Delsarte–Yudin bounds for 26 pure states on ℂP² with the soft-core repulsion 1/(1 + (r/0.7)⁶)

N = 26 pure states of a system with 3 levels act as classical particles. Unit vectors x and y have the distance r = √(1 − |⟨x,y⟩|²). The energy E sums 1/(1 + (r/0.7)⁶) over all 325 pairs, and E₀ is its minimum. Particles may coincide.

Bounds are rounded outwards (lower ones down, upper ones up). Gaps and the slack on the trial come from the printed bounds.

Write 1/(1 + (r/0.7)⁶) as f(t), with t = |⟨x,y⟩|². The zonal polynomials of ℂP² are P₁ = (3t − 1)/2, P₂ = (10t² − 8t + 1)/3, P₃ = (35t³ − 45t² + 15t − 1)/4, P₄ = (126t⁴ − 224t³ + 126t² − 24t + 1)/5, P₅ = (462t⁵ − 1050t⁴ + 840t³ − 280t² + 35t − 1)/6, … By the addition theorem, each structure factor S_k = 1 + (1/13) Σ_pairs P_k(t) is a sum of squares. For h = Σ c_k P_k,
E = 338 c₀ − 13 h(1) + Σ_pairs (f − h) + 13 Σ_(k≥1) c_k S_k,
so E₀ ≥ 338 c₀ − 13 h(1) if h ≤ f and c₁, c₂, … ≥ 0. Numerically f = 0.352 + 0.696 P₁ + 0.250 P₂ − 0.188 P₃ − 0.173 P₄ − 0.00373 P₅ + 0.0557 P₆ + … The negative P₃ term rules out h = f.

Linear programs find h, and interval arithmetic proves h ≤ f. The dual optimum (uncertified) gives a particle w partners at each contact point t, and its first negative S_k shows the least degree worth trying next.
degree | t (w) with w ≥ 0.01 | f(t) | lower bound | next S_k ≤ −0.002 (k ≤ 20) | seconds
1 | 0.307 (25) | 0.261 | 84.79 | S₂ = −3.3 | 0.03
2 | 0.25 (23.1), 1 (1.9) | 0.218, 1 | 90.070 | – | 0.04

The best of 300 descents puts the particles on 9 sites, to within r = 0.02: 8 sites holding 3 and 1 site holding 2. Pairs of sites lie at t = 0.219 (×4), 0.250 (×24), 0.266 (×8). Its S_k start 0.0067, 0.072, 5.7, 2.3, 1.9, 4.1. Its verified energy gives 90.070 ≤ E₀ ≤ 90.288. Random positions average 114.35, so the correlation energy (the amount that the upper bound saves) is 24.06. Relative to the correlation energy, the gap is 23% at degree 1 and 0.91% at 2.

A short certificate is exactly
h = 0.3049 + 0.551 P₁ + 0.144 P₂,
with h ≤ f proved on 13 subintervals. It has h(1) = 0.9999 against f(1) = 1, so E₀ ≥ 90.057. Its slack on the trial is 0.231. From unrounded values, the S_k supply 79.3% of that, including S₁ (20.9%) and S₂ (58.4%). The table shares out the rest, assigning the trial's pairs to the nearest local minimum of f − h.
t | P₁, P₂ | f | h | pairs | share of slack
0.25 | −0.125, −0.125 | 0.2181 | 0.2180 | 300 | 19.6%
1 | 1, 1 | 1.0000 | 0.9999 | 25 | 1.1%

The same h gives E₀ ≥ 0.15245N² − 0.49995N for every N.
N | lower | trial's sites × occupancy | upper
24 | 75.812 | 6×3 + 3×2 | 76.300
25 | 82.782 | 7×3 + 2×2 | 83.178
26 | 90.057 | 8×3 + 1×2 | 90.288
27 | 97.6374 | 9×3 | 97.6517
28 | 105.522 | 1×4 + 8×3 | 105.774

Must particles come close? If all pairs have r ≥ r₀, h ≤ f is only needed there, and degree 20 gives E ≥ 90.084 for r₀ = 0.02, E ≥ 90.157 for r₀ = 0.05 and E ≥ 90.423 for r₀ = 0.1. The last exceeds the upper bound, so every ground state has a pair with r < 0.1.